Two-electron density-matrix bounds for methylmagnesium chloride (CH₃MgCl), (12e, 11o)

The model geometry is C3v, with these bond lengths in Å: Mg–C 2.08; Mg–Cl 2.21; each C–H 1.10. Angles: C–Mg–Cl 180°, H1–C–Mg 111°. H is the Coulomb Hamiltonian of 12 electrons in the 11 natural orbitals of a ¹A′ CASSCF/cc-pVDZ solution, with 13 inner orbitals (11 a′, 2 a″) kept full. This finite model is defined by its integrals in double precision, and its lower bounds say nothing about the continuum.

Orbitals (Cs labels; main atomic weights; outer means beyond the valence shells):
1 (a′): Cl 3s
2 (a″), 3 (a′): Cl 3p
4 (a′): σ(C–H); H 1s 45%, C 2s 29%
5 (a′): σ(C–H3); C 2p 55%, H3 1s 30%
6 (a″): σ(C–H1, C–H2); C 2p 55%, H1/H2 1s 45%
7 (a′): σ*(C–H); H 1s 51%, C 2s 34%
8 (a′): σ*(C–H3); C 2p 39%, H3 1s 33%, non-valence 10%
9 (a″): σ*(C–H1, C–H2); H1/H2 1s 50%, C 2p 39%, non-valence 10%
10 (a′), 11 (a″): outer Cl d

The determinant Φ with occupations |22222200000⟩ lies at −698.8029 hartree. E is H's lowest singlet eigenvalue, in millihartree (mEh) from there, and −E will be called the correlation energy. How closely does each positivity condition bound E, and what does it forbid?

Energy bounds are rounded outwards (lower ones down, upper ones up). The gaps and percentages that follow come from the printed numbers, and are rounded down where marked ≥.

⟨H⟩ is linear in the one- and two-electron density matrices (the moments), so its minimum under conditions that every state obeys is a lower bound, here certified in interval arithmetic. The minimizing moments are called the optimum. With annihilators a, occupations n = a†a and their total N, ⟨B†B⟩ ≥ 0 for any linear combination B of monomials aa (D), a†a† (Q) or a†a (G). For aaa (T1) or a†aa (T2), the three-electron terms cancel in ⟨B†B + BB†⟩ ≥ 0. The moments are spin-invariant, and obey the sum rules ⟨X(N − 12)⟩ = ⟨XS_z⟩ = 0 for X = 1 or a†a. So the 12 electrons form 21 singlet and 45 triplet pairs, and the 10 holes 15 and 30. The 1,969 distinct moments fill blocks of these sizes.
operators | A′ | A″
D, Q, spin 0 | 38 | 28
D, Q, spin 1 | 27 | 28
G, spin 0 | 65 | 56
G, spin 1 | 65 | 56
T1, spin 1/2 | 224 | 216
T1, spin 3/2 | 77 | 88
T2, spin 1/2 | 679 | 652
T2, spin 3/2 | 301 | 304

H couples Φ by V = 161 mEh to a function with occupations |21122200011⟩ that lies Δ = 1946 above it, so those two alone reach about Δ/2 − √(V² + Δ²/4) = −13. Full CI (30,632 ¹A′ functions) gives a state Ψ with the leading weights |22222200000⟩ 0.958, |21122200011⟩ 0.0055, |22212110100⟩ 0.0049, |22211211000⟩ 0.0049, |22220202000⟩ 0.0039, |22222000200⟩ 0.0039 and occupations 1.999, 1.988, 1.986, 1.983, 1.980, 1.980, 0.020, 0.019, 0.019, 0.014, 0.013. Ψ proves E ≤ −83.6410 and is numerically exact, so a lower bound's gap to that is its own slack. Among cheaper upper bounds, CISD (258 functions) gives −80.5, CISDT (1,762 functions) gives −80.8 and CISDTQ (6,824 functions) gives −83.585.

In the ladder, Pauli caps each spin orbital at one electron. An eigenvalue is the least value of a condition's mean square over B with coefficients of norm 1, and the last column has those below −10⁻⁵ of the next two conditions, at each optimum.
conditions | E ≥ | gap | gap over −E | seconds | eigenvalues
D | −15254 | 15170.359 | 18137% | 4.6 | Q −5.0, G −30
D+Pauli | −11241 | 11157.359 | 13340% | 9.3 | Q −1.0, G −10
DQ | −2297 | 2213.359 | 2646% | 16 | G −4.0, T1 −0.50
DG | −94.38 | 10.739 | 13% | 29 | Q −0.019, T1 −0.018
DQG | −87.89 | 4.249 | 5.1% | 27 | T1 −0.0031, T2 −0.0042
DQG+T1 | −84.517 | 0.876 | 1.0% | 32 | T2 −0.0056
DQG+T2 | −83.7269 | 0.0859 | 0.10% | 163 | –
DQG+T1+T2 | −83.7269 | 0.0859 | 0.10% | 148 | –

D alone lets orbital 1 [Cl 3s] hold 5.60 electrons, and Pauli closes 26% of the D gap.

The D+Pauli optimum violates Q, for example on orbital 1 [Cl 3s]. For B = a†₁↑a†₁↓, B†B = (1−n₁↑)(1−n₁↓) = 1 − n₁↑ − n₁↓ + n₁↑n₁↓ has the rounded mean 0.000 in Ψ, but −0.986 in that optimum. In all, Q closes 80% of the D+Pauli gap. Imposing this inequality alone gives E ≥ −10494, or 8.4% of the gain from Q.

The DQ optimum violates G, for example on orbitals 2 [Cl 3p] and 9 [σ*(C–H1, C–H2)]. For B = a†₉↑a₂↓, B†B = n₂↓(1−n₉↑) = n₂↓ − n₂↓n₉↑ has the mean 0.984 in Ψ, but −1.907 in that optimum. In all, G closes 99.8% of the DQ gap. Imposing this inequality alone gives E ≥ −2293, or 0.2% of the gain from G. All of G on these 2 orbitals gives E ≥ −2291, or 0.3% of that gain.

The DG optimum violates Q, for example on orbitals 5 [σ(C–H3)] and 8 [σ*(C–H3)]. Take B₁ = a†₈↑a†₈↓ and B₂ = a†₅↑a†₅↓.
rounded mean of | Ψ | DG
B₁†B₁ = (1−n₈↑)(1−n₈↓) = 1 − n₈↑ − n₈↓ + n₈↑n₈↓ | 0.9858 | 0.9860
B₂†B₂ = (1−n₅↑)(1−n₅↓) = 1 − n₅↑ − n₅↓ + n₅↑n₅↓ | 0.0054 | 0.0033
B₁†B₂ = a₈↓a₈↑a†₅↑a†₅↓ = a†₅↑a†₅↓a₈↓a₈↑ | −0.0637 | −0.0762
In the last column the cross term's size exceeds the Cauchy–Schwarz limit √(0.9860×0.0033) = 0.0570. For B = B₁ + 10B₂, ⟨B†B⟩ = 0.9860 + 100×0.0033 − 20×0.0762 = −0.2080, against 0.2518 in Ψ. In all, Q closes 60% of the DG gap. Imposing this 2×2 block alone gives E ≥ −94.29, or 1.4% of the gain from Q. All of Q on these 2 orbitals gives E ≥ −94.29, or 1.4% of that gain.

The DQG optimum violates T1, for example on orbitals 4 [σ(C–H)], 7 [σ*(C–H)] and 9 [σ*(C–H1, C–H2)]. Take B₁ = a₉↓a₉↑a₄↑ and B₂ = a₇↓a₇↑a₄↑ (braces are anticommutators).
rounded mean of | Ψ | DQG
{B₁†, B₁} = n₄↑n₉↑n₉↓ + (1−n₄↑)(1−n₉↑)(1−n₉↓) = 1 − n₄↑ − n₉↑ − n₉↓ + n₄↑n₉↑ + n₄↑n₉↓ + n₉↑n₉↓ | 0.0097 | 0.0102
{B₂†, B₂} = n₄↑n₇↑n₇↓ + (1−n₄↑)(1−n₇↑)(1−n₇↓) | 0.0024 | 0.0000
{B₁†, B₂} = [n₄↑ + (1−n₄↑)]a†₉↑a†₉↓a₇↓a₇↑ = a†₉↑a†₉↓a₇↓a₇↑ | 0.0030 | 0.0032
In the last column B₂ has a mean square of about zero, which by Cauchy–Schwarz leaves no room for such a cross term. For B = B₁ − 3B₂, ⟨B†B + BB†⟩ = 0.0102 + 9×0.0000 − 6×0.0032 = −0.0090, against 0.0133 in Ψ. In all, T1 closes 79% of the DQG gap. Imposing this 2×2 block alone gains next to nothing. All of T1 on these 3 orbitals gains next to nothing.

The DQG optimum violates T2, for example on orbitals 3 [Cl 3p], 7 [σ*(C–H)] and 10 [outer Cl d]. For B = a†₇↓a₁₀↑a₃↑, {B†, B} = n₃↑(1−n₇↓)n₁₀↑ + (1−n₃↑)n₇↓(1−n₁₀↑) = n₇↓ − n₃↑n₇↓ + n₃↑n₁₀↑ − n₇↓n₁₀↑ has the mean 0.0021 in Ψ, but −0.0005 in that optimum. In all, T2 closes 98% of the DQG gap. Imposing this inequality alone gains next to nothing. All of T2 on these 3 orbitals gains next to nothing.

The DQG+T1 optimum violates T2, for example on orbitals 2 [Cl 3p] and 10, 11 [outer Cl d]. Take B₁ = a†₁₀↓a₁₀↑a₂↑ and B₂ = a†₁₁↓a₁₁↑a₂↑.
rounded mean of | Ψ | DQG+T1
{B₁†, B₁} = n₂↑n₁₀↑(1−n₁₀↓) + (1−n₂↑)(1−n₁₀↑)n₁₀↓ = n₁₀↓ + n₂↑n₁₀↑ − n₂↑n₁₀↓ − n₁₀↑n₁₀↓ | 0.00126 | 0.00143
{B₂†, B₂} = n₂↑n₁₁↑(1−n₁₁↓) + (1−n₂↑)(1−n₁₁↑)n₁₁↓ | 0.00072 | 0.00052
{B₁†, B₂} = [n₂↑ + (1−n₂↑)]a†₁₀↑a†₁₁↓a₁₁↑a₁₀↓ = a†₁₀↑a†₁₁↓a₁₁↑a₁₀↓ | 0.00094 | 0.00095
In the last column the cross term's size exceeds the Cauchy–Schwarz limit √(0.00143×0.00052) = 0.00086. For B = B₁ − 2B₂, ⟨B†B + BB†⟩ = 0.00143 + 4×0.00052 − 4×0.00095 = −0.00029, against 0.00038 in Ψ. In all, T2 closes 90% of the DQG+T1 gap. Imposing this 2×2 block alone gives E ≥ −84.504, or 1.6% of the gain from T2. All of T2 on these 3 orbitals gives E ≥ −84.499, or 2.3% of that gain.

The optima's moments, here and above, are uncertified. In this selection, n with no arrow counts both spins.
rounded mean of | Ψ | DQG+T1+T2 | DQG+T1 | DQG | DQ
n₁ | 1.999 | 1.999 | 1.999 | 1.999 | 1.000
n₂ | 1.988 | 1.988 | 1.987 | 1.987 | 1.000
n₃ | 1.986 | 1.986 | 1.986 | 1.986 | 1.006
n₄ | 1.983 | 1.983 | 1.983 | 1.981 | 1.758
n₅ | 1.980 | 1.980 | 1.979 | 1.978 | 1.085
n₆ | 1.980 | 1.980 | 1.979 | 1.978 | 1.000
n₇ | 0.020 | 0.020 | 0.021 | 0.020 | 1.136
n₈ | 0.019 | 0.019 | 0.019 | 0.022 | 1.014
n₉ | 0.019 | 0.019 | 0.019 | 0.022 | 1.000
n₁₀ | 0.014 | 0.014 | 0.014 | 0.014 | 1.000
n₁₁ | 0.013 | 0.013 | 0.014 | 0.014 | 1.000
a†₈↑a†₈↓a₅↓a₅↑ | −0.064 | −0.064 | −0.065 | −0.070 | 0.000
a†₉↑a†₉↓a₆↓a₆↑ | −0.064 | −0.064 | −0.065 | −0.070 | 0.000
a†₇↑a†₇↓a₄↓a₄↑ | −0.051 | −0.051 | −0.051 | −0.056 | 0.001

So −83.7269 ≤ E ≤ −83.6410. CISD provably holds at least 80.5/87.89 ≥ 91.5% of the correlation energy by DQG, and 80.5/83.7269 ≥ 96.1% by DQG+T1+T2.